Blume–Emery–Griffiths model on the honeycomb lattice, with J₁, J₂, J₃, K₁ and D

The infinite honeycomb lattice consists of the integer points (x, y) with x − y not divisible by 3, with metric R² = x² + xy + y². Each site has a spin S = 0 or ±1, and H = Σ J SᵢSⱼ + Σ K Sᵢ²Sⱼ² + Σ D Sᵢ², counting each pair once, with couplings labelled by symmetry class.

class | R² | example | pairs per site
1 | 1 | (1,0) to (0,1) | 3/2
2 | 3 | (2,0) to (0,1) | 3
3 | 4 | (−1,0) to (1,0) | 3/2

Bound the ground-state energy per site, E₀, for (J₁, J₂, J₃, K₁, D) = (−6, 1, 1, 5, 1), (3, 1, −1, 3, 1), (10, 2, 1, 5, 2) and (12, 6, 8, 8, 1).

With spatial averages Q = ⟨S²⟩, C = ⟨SᵢSⱼ⟩ and X = ⟨Sᵢ²Sⱼ²⟩, the energy per site is E = (3/2)J₁C₁ + 3J₂C₂ + (3/2)J₃C₃ + (3/2)K₁X₁ + DQ. An inequality that holds in every state of a small cluster can be averaged over all the cluster's symmetry images. That makes it a linear constraint on these moments in any configuration, periodic or not. Below, a, b, c, … are the values on a cluster's sites, in order, and brackets give the classes of their pairs. Each step adds a constraint that the last optimum violates, and minimizes E again. The steps were picked from a wider search, with the final certificate known.

For (−6, 1, 1, 5, 1), E = Q − 9C₁ + 3C₂ + (3/2)C₃ + (15/2)X₁. Term by term, E ≥ −27/2 at the moments (Q, C₁, C₂, C₃, X₁) = (0, 1, −1, −1, 0).
On the pair a (1,0), b (0,1) [in class 1], the integer N = b−a has ⟨N⟩ = 0 and ⟨N²⟩ = 2Q − 2C₁, so N(N−1) ≥ 0 gives L₁ = Q − C₁ ≥ 0. It was −1 at the last optimum; now linear programming gives E ≥ −25/2 at (1, 1, −1, −1, 0).
On the sites of L₁, −ab + a²b² ≥ 0 in all 3² states, so L₂ = −C₁ + X₁ ≥ 0. It was −1; now E ≥ −5 at (1, 1, −1, −1, 1).
On the centred triangle a (1,−1), b (1,0), c (2,0), d (0,1) [ab, bc, bd in class 1; ac, ad, cd in 2], a² + c² + d² − ab + 2ac + 2ad − bc − bd + 2cd ≥ 0 in all 3⁴ states, so L₃ = Q − C₁ + 2C₂ ≥ 0. It was −2; now E ≥ −2 at (1, 1, 0, −1, 1).
On the rectangle a (0,−1), b (−1,0), c (1,0), d (0,1) [ab, cd in 1; ac, bd in 2; ad, bc in 3], N = b+c−a−d has ⟨N⟩ = 0 and ⟨N²⟩ = 4Q − 4C₁ − 4C₂ + 4C₃, so N(N−1) ≥ 0 gives L₄ = Q − C₁ − C₂ + C₃ ≥ 0. It was −1, but (1, 1/3, −1/3, −1, 1/3) still reaches −2.
On the centred triangle a (1,−1), b (1,0), c (2,0), d (0,1), add these lines, whose means follow the arrows:
  −2b² → −2Q
  −(ab + bc + bd) → −3C₁
  2(ac + ad + cd) → 6C₂
  a²b² + b²c² + b²d² → 3X₁
Over 3⁴ states the least sum is −2, so L₅ = 2 − 2Q − 3C₁ + 6C₂ + 3X₁ ≥ 0. It was −2; now E ≥ −11/10 at (2/5, 0, −1/5, −3/5, 0).
On (−1,0), (1,0) [in class 3], a² + b² + 2ab ≥ 0 in all 3² states, so L₆ = Q + C₃ ≥ 0. It was −1/5; now E ≥ −1 at (1/2, 1/6, −1/6, −1/2, 1/6).
The certificate is E + 1 = 6L₂ + (1/2)L₃ + L₄ + (1/2)L₅ + (1/2)L₆, in which no term is negative. From above, a search of periodic cells suggests S = −1 at (1,0), (0,1); S = +1 at (2,1), (1,2); otherwise S = 0, with periods (2,2), (−2,4) (8-site 2×2 cell). Per cell SᵢSⱼ sums to 2 over 12, −4 over 24 and −6 over 12 pairs, which matches the optimum, so E₀ = −1.
Relative to the ordering energy (a uniformly random configuration’s energy minus this one’s), 4 + 1 = 5, the gap went 250%, 230%, 80%, 20%, 20%, 2.0%, 0, and dropping one constraint reopens it to 95% (L₂), 5.0% (L₃), 20% (L₄), 20% (L₅) or 2.0% (L₆). For general couplings the multipliers are (3J₁ − 6J₂ − 9J₃ + 15K₁ + 6D)/8 on L₂, (2J₂ + 2D − J₁ − 3J₃ − K₁)/4 on L₃, (3J₃ − 5J₁ − 2J₂ − 5K₁ − 2D)/4 on L₄, (2J₂ + 3J₃ − J₁ − K₁ − 2D)/8 on L₅ and (5J₁ + 2J₂ + 3J₃ + 5K₁ + 2D)/4 on L₆. Varying K₁ alone, the proof holds for 23/5 ≤ K₁ ≤ 29/5.

For (3, 1, −1, 3, 1), E = Q + (9/2)C₁ + 3C₂ − (3/2)C₃ + (9/2)X₁. With L₁ to L₆, E ≥ −77/10 at (2/5, −1, −7/10, 1, 0).
On the sites of L₆, (a−b)(a−b−1) ≥ 0 gives L₇ = Q − C₃ ≥ 0. It was −3/5; now E ≥ −34/5 at (2/5, −1, −7/10, 2/5, 0).
On the sites of L₁, ab + a²b² ≥ 0 in all 3² states, so L₈ = C₁ + X₁ ≥ 0. It was −1; now E ≥ −7/2 at (1, −1, −1, 1, 1).
On (2,0), (0,1), (1,2) [all pairs in class 2], ab + ac + bc ≥ −1 in all 3³ states, so L₉ = 1 + 3C₂ ≥ 0. It was −2; now E ≥ −3/2 at (1, −1, −1/3, 1, 1).
On (1,0), (2,0), (0,1) [ab, ac in 1; bc in 2], 2a² + b² + c² + 2ab + 2ac + 2bc − a²b² − a²c² ≥ 0 in all 3³ states, so L₁₀ = 2Q + 2C₁ + C₂ − X₁ ≥ 0. It was −4/3, but (1, −5/9, −1/3, 1, 5/9) still reaches −3/2.
On the sites of L₁, −a² − b² + a²b² ≥ −1 in all 3² states, so L₁₁ = 1 − 2Q + X₁ ≥ 0. It was −4/9; now E ≥ −4/3 at (2/3, −1/3, −1/3, 2/3, 1/3).
On the sites of L₃, a² + c² + d² + ab + 2ac + 2ad + bc + bd + 2cd ≥ 0 in all 3⁴ states, so L₁₂ = Q + C₁ + 2C₂ ≥ 0. It was −1/3; now E ≥ −25/26 at (7/13, −1/13, −3/13, 7/13, 1/13).
On a (1,0), b (2,0), c (0,1), d (0,2) [ab, ac, cd in 1; bd in 3], −a² − c² − bd + a²b² + a²c² + c²d² ≥ −1 in all 3⁴ states, so L₁₃ = 1 − 2Q − C₃ + 3X₁ ≥ 0. It was −5/13; now E ≥ −5/6 at (2/3, −1/3, −1/6, 2/3, 1/3).
On the sites of L₄, N = a+b−c−d has ⟨N⟩ = 0 and ⟨N²⟩ = 4Q + 4C₁ − 4C₂ − 4C₃, so N(N−1) ≥ 0 gives L₁₄ = Q + C₁ − C₂ − C₃ ≥ 0. It was −1/6; now E ≥ −3/4 at (1/2, −1/6, −1/6, 1/2, 1/6).
The certificate is E + 3/4 = (1/4)L₇ + (9/4)L₈ + (7/4)L₁₂ + (3/4)L₁₃ + (1/2)L₁₄. Take S = −1 at (0,1), (2,1); S = +1 at (1,0), (1,2); otherwise S = 0, with periods (2,2), (−2,4) (8-site 2×2 cell). Per cell SᵢSⱼ sums to −2 over 12, −4 over 24 and 6 over 12 pairs, which matches the optimum, so E₀ = −3/4.
Relative to the ordering energy, 8/3 + 3/4 = 41/12, the gap went 203%, 177%, 80%, 22%, 22%, 17%, 6.2%, 2.4%, 0, and dropping one constraint reopens it to 1.0% (L₇), 29% (L₈), 17% (L₁₂), 6.2% (L₁₃) or 2.4% (L₁₄). For general couplings the multipliers are (3J₃ + 7K₁ + 6D − 7J₁ − 2J₂)/4 on L₇, (9J₃ + 9K₁ + 6D − 3J₁ − 6J₂)/4 on L₈, (3J₁ + 6J₂ − 3J₃ − 3K₁ − 2D)/4 on L₁₂, (J₁ + 2J₂ − 3J₃ − K₁ − 2D)/4 on L₁₃ and (3J₁ − 3J₃ − 3K₁ − 2D)/2 on L₁₄. Varying D alone, the proof holds for 5/6 ≤ D ≤ 3/2.

For (10, 2, 1, 5, 2), E = 2Q + 15C₁ + 6C₂ + (3/2)C₃ + (15/2)X₁. With L₁ to L₁₄, E ≥ −26/7 at (5/7, −3/7, −1/7, −5/7, 3/7).
On the sites of L₃, 3ab + 2ac + 2ad + 3bc + 3bd + 2cd + a²b² + b²c² + b²d² ≥ −2 in all 3⁴ states, so L₁₅ = 2 + 9C₁ + 6C₂ + 3X₁ ≥ 0. It was −10/7; now E ≥ −31/12 at (5/6, −2/3, 1/3, −5/6, 2/3).
On the sites of L₃, 2b² + 2ab + ac + ad + 2bc + 2bd + cd ≥ −1 in all 3⁴ states, so L₁₆ = 1 + 2Q + 6C₁ + 3C₂ ≥ 0. It was −1/3; now E ≥ −19/8 at (3/4, −1/2, 1/6, −3/4, 1/2).
On the regular hexagon a (1,0), b (2,0), c (0,1), d (2,1), e (0,2), f (1,2), add:
  a² + b² + c² + d² + e² + f² → 6Q
  2(ab + ac + bd + ce + df + ef) → 12C₁
  2(ad + ae + bc + bf + cf + de) → 12C₂
  2(af + be + cd) → 6C₃
Over 3⁶ states the least sum is 0, so L₁₇ = Q + 2C₁ + 2C₂ + C₃ ≥ 0. It was −2/3; now E ≥ −11/8 at (3/4, −1/2, 1/6, −1/12, 1/2).
The certificate is E + 11/8 = (105/16)L₈ + (3/8)L₁₁ + (3/16)L₁₅ + (5/8)L₁₆ + (3/2)L₁₇. Take S = 0 at (0,1), (2,1), (0,5), (0,7); S = −1 at (1,0), (4,0), (5,1), (1,2), (0,4), (1,5); otherwise S = +1, with periods (2,2), (6,−6) (16-site cell). Per cell SᵢSⱼ sums to −12 over 24, 8 over 48 and −2 over 24 pairs, which matches the optimum, so E₀ = −11/8.
Relative to the ordering energy, 14/3 + 11/8 = 145/24, the gap went 39%, 20%, 17%, 0, and dropping one constraint reopens it to 48% (L₈), 2.1% (L₁₁), 2.6% (L₁₅), 3.4% (L₁₆) or 17% (L₁₇). The simpler choice of S = −1 at (0,−1), (2,0), (0,1), (1,3); S = +1 at (−1,0), (1,0), (0,2), (0,4); otherwise S = 0, with periods (3,−3), (3,3) (12-site cell) has moments (2/3, −4/9, 1/9, 0, 4/9), so the certificate's nonzero term is L₁₁ = 1/9, and it lies (3/8)·(1/9) = 1/24 above the lower bound.

For (12, 6, 8, 8, 1), E = Q + 18C₁ + 18C₂ + 12C₃ + 12X₁. With L₁ to L₁₇, E ≥ −11/2 at (1/2, 0, 0, −1/2, 0).
On the sites of L₁₇, add:
  2(ab + ac + bd + ce + df + ef) → 12C₁
  2(ad + ae + bc + bf + cf + de) → 12C₂
  2(af + be + cd) → 6C₃
  a²b² + a²c² + b²d² + c²e² + d²f² + e²f² → 6X₁
Over 3⁶ states the least sum is −2, so L₁₈ = 1 + 6C₁ + 6C₂ + 3C₃ + 3X₁ ≥ 0. It was −1/2; now E ≥ −23/6 at (1/2, 0, 1/18, −4/9, 0).
On a (1,−1), b (−1,0), c (1,0), d (2,0), e (−1,1), f (0,1), g (−2,2), k (0,2), add:
  2k² − (c² + e²) − 2f² → −2Q
  2(dk + gk) + ae + bc → 6C₃
  2(c²d² + c²f² + e²f² + e²g² + f²k²) + a²c² + b²e² → 12X₁
Over 3⁸ states the least sum is −2, so L₁₉ = 1 − Q + 3C₃ + 6X₁ ≥ 0. It was −5/6; now E ≥ −7/2 at (1/2, −1/6, 1/6, −1/2, 1/6).
The certificate is E + 7/2 = (3/2)L₆ + 3L₁₈ + (1/2)L₁₉. Take S = −1 where x − y ≡ 2 mod 6; S = +1 for 4; otherwise S = 0 (4-site cell). Per cell SᵢSⱼ sums to −1 over 6, 2 over 12 and −3 over 6 pairs, which matches the optimum, so E₀ = −7/2.
Relative to the ordering energy, 6 + 7/2 = 19/2, the gap went 21%, 3.5%, 0, and dropping one constraint reopens it to 11% (L₁₈) or 3.5% (L₁₉). Dropping just L₆ costs nothing. The simpler choice of S = 0 everywhere has moments (0, 0, 0, 0, 0), so the certificate's nonzero terms are L₁₈ = 1 and L₁₉ = 1, and it lies 3·1 + (1/2)·1 = 7/2 above the lower bound.

The searches whose results were kept took 0.8 s.